Extinction rate of a population with threshold infection, pair annihilation and erosion

Each site of an infinite chain is empty (0) or holds a particle (1). Strings of adjacent sites change as follows:
1 → 0 at rate 1
100 → 110, 001 → 011 and 101 → 111 at rate 0.75 each
11 → 00 at rate 1
10 → 00 and 01 → 00 at rate 1.5 each
Bound the gap α above the empty state: the supremum of the rates at which the mean particle number decays exponentially from every finite start.

Bounds are rounded outwards (lower ones down, upper ones up). Percentages come from the printed bounds.

Let [w] count the occurrences of a pattern w, with * for any site, and let a prime denote the expected rate of change. Empty sites can be eliminated, as in [10] = [1] − [11]. Then
[1]′ = −2.5[1] − 0.5[11] − 0.75[1*1] + 0.75[111]
[11]′ = 1.5[1] − 7.5[11] + [111]

Lower bounds. These equations need not close. It is enough to find a combination F, at least a multiple of the particle number, with F′ ≤ −γF in every finite configuration; then α ≥ γ.
- F = [1] has F′ = −2.5[1] − 0.5[11] − 0.75[1*1] + 0.75[111]. On the configurations 1, 11, 101, 111, 1001, 1011, 1101, 1111, −F′/F is 2.50, 2.75, 2.88, 2.83, 2.50, 2.92, 2.92, 2.88. In general −F′ − 2.5F = 0.5[11] + 0.75[101] ≥ 0, so α ≥ 2.5.
- F = 10[1] − [11] = 9[1] + [01] has F′ = −26.5[1] + 2.5[11] − 7.5[1*1] + 6.5[111]. On the configurations 1, 11, 101, 111, 1001, 1011, 1101, 1111, −F′/F is 2.65, 2.66, 3.03, 2.70, 2.65, 2.91, 2.91, 2.72. In general −F′ − 2.65F = 0.15[11] + 7.5[101] + [111] ≥ 0, so α ≥ 2.65.

Upper bounds. Ending the process once its particles span more than 3 sites only speeds the decay. The shapes 1, 11, 101, 111 then have the generator G = [[−5.5,1.5,0,0], [5,−7.5,0,1.5], [8,0,−10.25,0.75], [2,5,1,−9.5]]. The vector f = (9, 15, 11, 16) has −Gf = (27, 43.5, 28.75, 48) ≤ 3.00f, so α ≤ 3.00. Widths 2, 4, 6, 9, 12 with f optimized give 3.59, 2.763, 2.6820, 2.67399, 2.67379 (the last in 5 s).

An F with F′ ≥ −γF likewise gives α ≤ γ. Linear programs over the patterns up to each length, verified in integers, give:
length | α ≥ | α ≤ | seconds
1 | 2.50 | 3.25 | 0.2
2 | 2.654 | 3.17 | 0.2
3 | 2.6718 | 2.80 | 0.2
4 | 2.67361 | 2.710 | 0.2
5 | 2.67376 | 2.684 | 0.3
6 | 2.67378 | 2.6768 | 0.7
8 | 2.67378 | 2.67403 | 16

So 2.67378 ≤ α ≤ 2.67379, a width of under 0.001% of the upper bound. Counts of single sites reach 94% of the upper bound.